A characteristic polynomial for atoms coupled to cavities on a star with three arms

The bonds ⟨ij⟩ are 1–2, 1–3, 1–4. N bosonic excitations hop by −Σ t(bᵢ†bⱼ + bⱼ†bᵢ). On sites 2, 3 and 4 a two-level atom holds at most one, at energy δ, and elsewhere a cavity holds any number, at energy 0. Enclose the lowest eigenvalue E₀ for
  (a) N = 4; t = 1; δ = 4
  (b) N = 4; t = 2; δ = −1
  (c) N = 4; t = 3; δ = 1
  (d) N = 4; t = 1; δ = 0

Bounds are rounded outwards (lower ones down, upper ones up). Percentages come from the rounded numbers as printed.

(a) Use the symmetric wavefunction ψ of the N positions, labelled by the sites' occupations. A hop from a site with n bosons then carries a factor n. No off-diagonal element is positive, so by Perron–Frobenius some ground state is nonnegative and has every symmetry. Up to the site permutations (2 3 4) and (2 3), the amplitudes (with their weights) are ψ₁ on 4000 (1), ψ₂ on 3100 (12), ψ₃ on 2110 (36), ψ₄ on 1111 (24). The weight w counts the configurations that share an amplitude, times N!/Π nᵢ!. H is symmetric for the squared norm Σ wψ², and ⟨H⟩ = Σ wψ(Hψ)/Σ wψ². On the amplitudes, H acts as
  (Hψ)₁ = −12ψ₂
  (Hψ)₂ = −ψ₁ + 4ψ₂ − 6ψ₃
  (Hψ)₃ = −2ψ₂ + 8ψ₃ − 2ψ₄
  (Hψ)₄ = −3ψ₃ + 12ψ₄
The sums of the principal minors, size by size, are 4 + 8 + 12 = 24; −12 + 20 + 48 + 90 = 146; −96 − 144 + 216 = −24; −1080. So q(x) = det(x − H) = x⁴ − 24x³ + 146x² + 24x − 1080.

Expand about a whole number just below the spectrum: q(−3 + u) = u⁴ − 36u³ + 416u² − 1608u + 891. The roots u are real because H is Hermitian, and positive because the signs alternate. With cₖ the coefficient of uᵏ, Σ 1/u = −c₁/c₀ and Σ 1/u² = (c₁² − 2c₀c₂)/c₀², and each sum exceeds the term of the lowest root. Σ 1/u = 536/297 gives E₀ ≥ −2.4459 (Newton's step), and Σ 1/u² = (1608² − 2·891·416)/891² gives E₀ ≥ −3 + 891/√1844352 ≥ −2.3440. The quotient of the sums is a weighted mean of the roots, so E₀ ≤ −3 + 1608·891/1844352 ≤ −2.2231. The trial state ψ = (6, 1, 0, 0) has Hψ = (−12, −2, −2, 0) and ⟨H⟩ = (−72 − 24)/(36 + 12) = −2.

Hence −2.3440 ≤ E₀ ≤ −2.2231, a gap of 5.4% of the upper bound's depth below the best unsymmetrized configuration (at 0). Numerically (uncertified) E₀ ≈ −2.3393, so the upper bound has 96% of the slack.

(b) Now
  (Hψ)₁ = −24ψ₂
  (Hψ)₂ = −2ψ₁ − ψ₂ − 12ψ₃
  (Hψ)₃ = −4ψ₂ − 2ψ₃ − 4ψ₄
  (Hψ)₄ = −6ψ₃ − 3ψ₄
The minors add to −1 − 2 − 3 = −6; −48 − 46 + 3 − 18 = −109; 96 + 144 + 162 = 402; 864. So q(x) = x⁴ + 6x³ − 109x² − 402x + 864.

Now q(−12 + u) = u⁴ − 42u³ + 539u² − 2106u + 360. Σ 1/u = 117/20 gives E₀ ≥ −11.8291, and Σ 1/u² = (2106² − 2·360·539)/360² gives E₀ ≥ −12 + 360/√4047156 ≥ −11.8211. Their quotient gives E₀ ≤ −12 + 2106·360/4047156 ≤ −11.8126. The trial state ψ = (10, 5, 3, 2) has Hψ = (−120, −61, −34, −24) and ⟨H⟩ = (−1200 − 3660 − 3672 − 1152)/(100 + 300 + 324 + 96) = −2421/205 ≤ −11.8097.

Hence −11.8211 ≤ E₀ ≤ −11.8126, a gap of 0.096% of the upper bound's depth below the best unsymmetrized configuration (at −3). Numerically E₀ ≈ −11.82097, so the upper bound has 98% of the slack.

(c) Now
  (Hψ)₁ = −36ψ₂
  (Hψ)₂ = −3ψ₁ + ψ₂ − 18ψ₃
  (Hψ)₃ = −6ψ₂ + 2ψ₃ − 6ψ₄
  (Hψ)₄ = −9ψ₃ + 3ψ₄
The minors add to 1 + 2 + 3 = 6; −108 − 106 + 3 − 48 = −259; −216 − 324 − 372 = −912; 5184. So q(x) = x⁴ − 6x³ − 259x² + 912x + 5184.

Now q(−15 + u) = u⁴ − 66u³ + 1361u² − 8868u + 4104. Σ 1/u = 739/342 gives E₀ ≥ −14.5373, and Σ 1/u² = (8868² − 2·4104·1361)/4104² gives E₀ ≥ −15 + 4104/√67470336 ≥ −14.5004. Their quotient gives E₀ ≤ −15 + 8868·4104/67470336 ≤ −14.4605. The trial state ψ = (10, 4, 2, 1) has Hψ = (−144, −62, −26, −15) and ⟨H⟩ = (−1440 − 2976 − 1872 − 360)/(100 + 192 + 144 + 24) = −1662/115 ≤ −14.4521.

Hence −14.5004 ≤ E₀ ≤ −14.4605, a gap of 0.28% of the upper bound's depth below the best unsymmetrized configuration (at 0). Numerically E₀ ≈ −14.4997, so the upper bound has 98% of the slack.

(d) Now
  (Hψ)₁ = −12ψ₂
  (Hψ)₂ = −ψ₁ − 6ψ₃
  (Hψ)₃ = −2ψ₂ − 2ψ₄
  (Hψ)₄ = −3ψ₃
The minors add to 0; −12 − 12 − 6 = −30; 0; 72. So q(x) = x⁴ − 30x² + 72.

Now q(−6 + u) = u⁴ − 24u³ + 186u² − 504u + 288. Σ 1/u = 7/4 gives E₀ ≥ −5.4286, and Σ 1/u² = (504² − 2·288·186)/288² gives E₀ ≥ −6 + 288/√146880 ≥ −5.2486. Their quotient gives E₀ ≤ −6 + 504·288/146880 ≤ −5.0117. The trial state ψ = (9, 4, 2, 1) has Hψ = (−48, −21, −10, −6) and ⟨H⟩ = (−432 − 1008 − 720 − 144)/(81 + 192 + 144 + 24) = −256/49 ≤ −5.2244.

Hence −5.2486 ≤ E₀ ≤ −5.2244, a gap of 0.46% of the trial energy's depth below the best unsymmetrized configuration (at 0). Numerically E₀ ≈ −5.2316, so the lower bound has 70% of the slack.